A particle in a polyiamond of 24 triangles

·· ▲A ▼B ▲C ·· ▲D ·· ··
▲E ▼F ▲G ▼H ▲I ▼J ▲K ▼L
▼M ▲N ▼O ▲P ▼Q ▲R ▼S ··
▲T ▼U ·· ▼V ▲W ▼X ·· ··

These equilateral triangles of side 1 are joined along their common edges. Bound the lowest eigenvalue λ₁ of the continuum −∇² with hard walls. How much must be known about the higher levels?

Bounds are rounded outwards (lower ones down, upper ones up), and the tabulated levels μ are rounded down and Ritz values up. Gaps come from the printed bounds.

The area is 6√3, so Faber–Krahn gives λ₁ ≥ 1.748. Along the three lattice directions, chord lengths ℓ are at most (4, 4, 4) in G, H and O; (4, 4, 3) in F, I, P, Q and R; (4, 4, 2) in C and N. Each chord costs at least π²/ℓ², |∇ψ|² is 2/3 of the three squared derivatives' sum, and no triangle, listed or not, has a smaller Σ1/ℓ² than the first, so λ₁ ≥ (2π²/3)(1/16 + 1/16 + 1/16) ≥ 1.233.

Crouzeix–Raviart functions are linear on each triangle and match only at edge midpoints. Their lowest level μ obeys μu = 16u − 4s, where s sums u over the other edges of an edge's two triangles. By Collatz–Wielandt, the largest s/u for any positive u on the 28 inner edges bounds μ from below:

edge | u | s | s/u ≤
AB | 16 | 34 + 20 = 54 | 3.375
AF | 34 | 16 + 35 + 68 = 119 | 3.500
BC | 20 | 16 + 54 = 70 | 3.500
CH | 54 | 20 + 84 + 86 = 190 | 3.519
DJ | 34 | 73 + 46 = 119 | 3.500
EF | 35 | 34 + 20 + 68 = 122 | 3.486
EM | 20 | 35 + 34 = 69 | 3.450
FG | 68 | 34 + 35 + 84 + 86 = 239 | 3.515
GH | 84 | 54 + 68 + 86 + 86 = 294 | 3.500
GO | 86 | 68 + 84 + 67 + 83 = 302 | 3.512
HI | 86 | 54 + 84 + 73 + 90 = 301 | 3.500
IJ | 73 | 34 + 86 + 90 + 46 = 256 | 3.507
IQ | 90 | 86 + 73 + 85 + 72 = 316 | 3.512
JK | 46 | 34 + 73 + 22 + 31 = 160 | 3.479
KL | 22 | 46 + 31 = 77 | 3.500
KS | 31 | 46 + 22 + 40 = 108 | 3.484
MN | 34 | 20 + 67 + 32 = 119 | 3.500
NO | 67 | 86 + 34 + 32 + 83 = 235 | 3.508
NU | 32 | 34 + 67 + 10 = 111 | 3.469
OP | 83 | 86 + 67 + 85 + 54 = 292 | 3.519
PQ | 85 | 90 + 83 + 54 + 72 = 299 | 3.518
PV | 54 | 83 + 85 + 21 = 189 | 3.500
QR | 72 | 90 + 85 + 40 + 37 = 252 | 3.500
RS | 40 | 31 + 72 + 37 = 140 | 3.500
RX | 37 | 72 + 40 + 17 = 129 | 3.487
TU | 10 | 32 | 3.200
VW | 21 | 54 + 17 = 71 | 3.381
WX | 17 | 37 + 21 = 58 | 3.412

So μ ≥ 16 − 4×95/27 = 52/27, from CH. Liu's bound 1/λ₁ ≤ 1/μ + (0.1893h)² allows for what such functions miss on triangles of side h. With h = 1 it gives λ₁ ≥ 1.801. From above, take a continuous piecewise linear ψ with these values on the lattice with h = 1/2, where dots lie on the wall:

         ·   ·   ·       ·
       ·   5   5   ·   ·   ·
     ·   8  12  10   ·   4   ·   ·   ·
   ·   8  15  18  15  11   7   3   ·
 ·   5  12  18  20  18  13   6   ·
   ·   6  11  15  18  15   8   ·
     ·   4   ·  10  12   8   ·
   ·   1   ·   ·   5   5   ·
 ·   ·   ·       ·   ·   ·

With Σψ² = 4183 and Σψψ′ = 10623 over neighbouring pairs, λ₁ ≤ 32(12549 − 10623)/(12549 + 10623) ≤ 2.660. On finer meshes, the same two methods give:

h | edges | μ | lower | upper | gap/upper | time
1/2 | 128 | 2.222 | 2.178 | 2.654 | 18% | 10 ms
1/4 | 544 | 2.3242 | 2.312 | 2.488 | 7.1% | 30 ms
1/8 | 2240 | 2.3664 | 2.363 | 2.432 | 2.8% | 60 ms
1/16 | 9088 | 2.3839 | 2.383 | 2.411 | 1.2% | 0.6 s (also bounding λ₂ to λ₅)

The finest mesh also proves λ₂ ≥ ρ = 4.51. For a normalized trial state u of energy Λ < ρ and a field σ with div σ = −Λu, let η² = ∫|σ − ∇u|². Lehmann–Goerisch gives 1/λ₁ ≤ 1/Λ + ρη²/(Λ²(ρ − Λ)).

degree | triangles | η² | lower | upper Λ | gap/upper | time
2 | 96 | 0.051 | 2.32 | 2.433 | 4.6% | 20 ms
4 | 96 | 0.0133 | 2.376 | 2.405 | 1.2% | 30 ms
2 | 192, graded | 0.0071 | 2.387 | 2.403 | 0.67% | 20 ms
4 | 288, graded | 6.2×10⁻⁵ | 2.39667 | 2.396811 | 0.0059% | 60 ms

Keep degree 4 without grading, whose lowest Ritz values are 2.405, 4.522, 6.808 and 8.110. With n states, ρ must bound level n + 1 and exceed the n-th of these.

n | source of ρ | ρ | λ₁ ≥ | gap/2.405
1 | two equal discs (Krahn–Szegő) | 3.49 | 2.362 | 1.8%
1 | h = 1/2 | 4.20 | 2.374 | 1.3%
1 | h = 1/4 | 4.43 | 2.376 | 1.2%
1 | h = 1/16 | 4.51 | 2.376 | 1.2%
2 | h = 1/16 | 6.74 | 2.384 | 0.87%
4 | h = 1/16 | 8.97 | 2.386 | 0.79%